Inner projections for a two-electron quantum dot

Two electrons in ℝ² have H = ½(p₁² + p₂² + r₁² + r₂²) + V in oscillator units, with V = 2/r at distance r. In effective atomic units that is ω = 1/4. E is the second level with relative angular momentum 5 (a triplet) and an unexcited centre of mass.

Bounds are rounded outwards (lower ones down, upper ones up). Gaps come from the printed numbers.

Write the state as f(r) times the free r⁵ exp(−r²/4). On f, H = 7 + K + V, and means ⟨…⟩ have the weight r¹¹ exp(−r²/2). Here Krᵏ = k rᵏ − k(k + 10) rᵏ⁻², so Kr = −11/r + r and Kr² = −24 + 2r². Its levels are 0, 2, 4, 6, … ⟨Krᵏ⟩ = 0 and ⟨r⟩ = μ = (693/256)√(π/2) ≈ 3.392761 give ⟨r⁻¹⟩ = (1/11)μ, ⟨r²⟩ = 12, ⟨r³⟩ = 13μ, ⟨r⁴⟩ = 168 and ⟨r⁵⟩ = 195μ.

Schwarz's inequality gives V ≥ |g⟩⟨g|/⟨g²/V⟩ for any g. Choosing g = (K − ε)f makes this weaker repulsion solvable: it lifts as many of K's levels above ε as the quadratic form G = ⟨fg⟩ + ⟨g²/V⟩ has negative directions. Try f = 1 − (1/12)r², with Kf = 2 − (1/6)r² and 1/V = r/2:
⟨f²⟩ = ⟨1 − (1/6)r² + (1/144)r⁴⟩ = 1 − 2 + 7/6 = 1/6
⟨rf²⟩ = ⟨r − (1/6)r³ + (1/144)r⁵⟩ = μ − (13/6)μ + (65/48)μ = (3/16)μ.
So G ≈ 0.318071(ε − 2)² − 0.166667(ε − 2), negative from 2.000 to 2.524. Hence E − 7 ≥ 2.523.

At ε = 2.581, one of two levels must be lifted:
f = 1 + 0.617r − 0.254r²
g = −6.787/r + 3.515 − 0.975477r + 0.147574r²
⟨fg⟩ ≈ −0.387027
⟨g²/V⟩ ≈ 0.386861.
G ≈ −0.000166 < 0, so E − 7 ≥ 2.581. Bazley's projection on 2, 3, 4, 8 and 16 of K's eigenfunctions gives 2.550, 2.5781, 2.5824, 2.584282 and 2.5843720.

Building f from the first n of 1, r, r², …, with Rayleigh–Ritz in the same, encloses E − 7. Gaps are relative to V's shift of this level, about 0.584.
n | lower | upper | gap | time
3 | 2.5815 | 2.5849 | 0.58% | 10 ms
4 | 2.5843702 | 2.5843761 | 0.0010% | 10 ms
6 | 2.5843754829 | 2.5843754840 | 1.9×10⁻⁷% | 20 ms
So 9.5843754829 ≤ E ≤ 9.5843754840.